Bounds on the magnetization curve of the mixed-spin (1/2, 1) Heisenberg antiferromagnet on a bond-depleted simple cubic lattice, J = (1, 1, 1)

Spins 1/2 (A sites) and 1 (B sites) sit on an infinite simple cubic lattice with 1/3 of its bonds removed. Its 3D cell has four sites (A1, A2, B1, B2), and A2(−1,0,1) is A2 shifted by (−1,0,1) cells. Each cell's eight bonds form three symmetry classes:
class 1, J₁ = 1: A1–A2, A1–A2(−1,0,1) (making chains)
class 2, J₂ = 1: B1–B2, B1–B2(−1,0,1) (making chains)
class 3, J₃ = 1: A1–B1, A1–B2(−1,1,0), A2–B1(0,0,−1), A2–B2(0,1,0) (making chains)
H = Σ J Sᵢ·Sⱼ − h Σ Sᶻᵢ counts each bond once, with ħ = 1. Bound the ground-state energy per site e at every h ≥ 0, and the field h* at which all spins become polarized.

Decimal bounds and ranges are rounded outwards (lower ends down, upper ends up). Gaps come from the rounded bounds.

Let c₁, c₂, c₃ be the mean of ⟨S·S⟩ over each class, and m that of ⟨Sᶻ⟩, which by site letter is m = (1/2)m(A) + (1/2)m(B). Then e = (1/2)c₁ + (1/2)c₂ + c₃ − hm. A piece with total spin T has Tᶻ ≤ T, so any rising line under its levels, plotted against T, is an operator inequality in Tᶻ. Averaged over the piece's symmetry copies, it holds for these means in any state. S₁, S₂, … are a piece's spins as listed, and a sum of spins shares its letter with its quantum number.

The bond A1–A2 has levels −3/4, 1/4 at T = 0, 1, so c₁ ≥ max[−3/4, 2m(A) − 3/4].
The bond B1–B2 has levels −2, −1, 1 at T = 0, 1, 2, so c₂ ≥ max[−2, 2m(B) − 2, 4m(B) − 3].
The bond A1–B1 has levels −1, 1/2 at T = 1/2, 3/2, so c₃ ≥ max[−1, (3/2)m(A) + (3/2)m(B) − 7/4].
(a) On the three-arm star {B1, A1, A2(0,0,1), B2}, K = S₂+S₃+S₄ and T = S₁+K give S₁·K = (1/2)T(T+1) − (1/2)K(K+1) − 1. Its lowest level for each T is −2, −3, −1, 2 at T = 0, 1, 2, 3, and Tᶻ averages to 2m(A) + 2m(B). So
  c₂ + 2c₃ ≥ max[−3, 4m(A) + 4m(B) − 5, 6m(A) + 6m(B) − 7].
(b) On the four-arm star {A1, A2, A2(−1,0,1), B1, B2(−1,1,0)}, K = S₂+S₃+S₄+S₅ and T = S₁+K give S₁·K = (1/2)T(T+1) − (1/2)K(K+1) − 3/8. Its lowest level for each T is −1, −3/2, −2, 3/2 at T = 1/2, 3/2, 5/2, 7/2, and Tᶻ averages to 3m(A) + 2m(B). So
  2c₁ + 2c₃ ≥ max[−2, (21/2)m(A) + 7m(B) − 43/4].
(c) On the four-arm star {B1, A1, A2(0,0,1), B2, B2(−1,0,1)}, K = S₂+S₃+S₄+S₅ and T = S₁+K give S₁·K = (1/2)T(T+1) − (1/2)K(K+1) − 1. Its lowest level for each T is −2, −3, −4, −1, 3 at T = 0, 1, 2, 3, 4, and Tᶻ averages to 2m(A) + 3m(B). So
  2c₂ + 2c₃ ≥ max[−4, 6m(A) + 9m(B) − 10, 8m(A) + 12m(B) − 13].

Minimizing e under these, with c₁ ≤ 1/4, c₂ ≤ 1, c₃ ≤ 1/2, |m(A)| ≤ 1/2 and |m(B)| ≤ 1, gives a broken line:
h | optimal c₁, c₂, c₃ | optimal m(A), m(B) | e ≥
0 to 10/3 | −3/10, −13/10, −7/10 | 9/40, 7/20 | −3/2 − (23/80)h
10/3 to 4 | −3/8, −1, −5/8 | 3/16, 1/2 | −21/16 − (11/32)h
4 to 11/2 | −3/8, −3/4, −5/8 | 3/16, 9/16 | −19/16 − (3/8)h
11/2 to 13/2 | 0, −1/2, −1/4 | 3/8, 5/8 | −1/2 − (1/2)h
above 13/2 | 1/4, 1, 1/2 | 1/2, 1 | 9/8 − (3/4)h
As e is concave in h, and its slope is at least −3/4, only the corners need proof, each by a positive combination of the inequalities:
  h = 0: e = (1/2)(c₁ + c₃) + (1/2)(c₂ + c₃) ≥ −1/2 − 1 = −3/2
  h = 10/3: e = (1/6)(c₁ − 2m(A)) + (1/6)(c₂ − 2m(B)) + (1/3)(c₂ + 2c₃ − 4m(A) − 4m(B)) + (1/3)(c₁ + c₃) ≥ −1/8 − 1/3 − 5/3 − 1/3 = −59/24
  h = 4: e = (1/4)(c₁ − 2m(A)) + (1/8)(c₂ − 4m(B)) + (3/8)(c₂ + 2c₃ − 4m(A) − 4m(B)) + (1/4)(c₁ + c₃) ≥ −3/16 − 3/8 − 15/8 − 1/4 = −43/16
  h = 11/2: e = (1/2)(c₁ − 2m(A)) + (1/4)(c₂ − 4m(B)) + (1/4)(2c₃ − 3m(A) − 3m(B)) + (1/4)(c₂ + 2c₃ − 4m(A) − 4m(B)) ≥ −3/8 − 3/4 − 7/8 − 5/4 = −13/4
  h = 13/2: e = (1/2)(c₁ − 2m(A)) + (1/4)(c₂ − 4m(B)) + (1/4)(2c₃ − 3m(A) − 3m(B)) + (1/4)(c₂ + 2c₃ − 6m(A) − 6m(B)) ≥ −3/8 − 3/4 − 7/8 − 7/4 = −15/4

Trial states give upper bounds. In the cone state the spins have azimuth 0° at A1, 180° at A2, 180° at B1, 0° at B2, advancing by 180°, 0° and 180° per cell along the axes, and one polar angle θ. So e ≤ −(9/8) sin²θ + (9/8) cos²θ − (3/4)h cos θ, which is least at cos θ = (1/6)h, up to 1.
State 1 has all spins up: c₁ = 1/4, c₂ = 1, c₃ = 1/2 and m = 3/4, so e ≤ 9/8 − (3/4)h.

The pieces are added one at a time below. Gaps are relative to 1.125, the size of the trial energy at h = 0. The last column is what the inequalities allow once e is at most the trial energy, before that is rounded.
h | e ≥ from bonds | with (a) | with (b) | with (c) | e ≤ | gap | m over its saturated value
0 | −2.375 | −1.875 | −1.750 | −1.500 | −1.125 (cone) | 33% | ≤ 0.52
1 | −2.375 | −2.125 | −1.875 | −1.788 | −1.187 (cone) | 53% | ≤ 0.62
2 | −2.375 | −2.375 | −2.125 | −2.075 | −1.375 (cone) | 62% | ≤ 0.71
3 | −2.625 | −2.625 | −2.375 | −2.363 | −1.687 (cone) | 60% | 0.08 to 0.79
4 | −2.875 | −2.875 | −2.688 | −2.688 | −2.125 (cone) | 50% | 0.20 to 0.87
5 | −3.125 | −3.125 | −3.063 | −3.063 | −2.687 (cone) | 33% | 0.31 to 0.95
6 | −3.625 | −3.500 | −3.500 | −3.500 | −3.375 (state 1) | 11% | 0.45 to 1.00

Above h = 13/2 the lower bound equals the polarized state's energy, so h* ≤ 13/2. The cone is lower than that state up to h = 6. So 6.000 ≤ h* ≤ 6.500.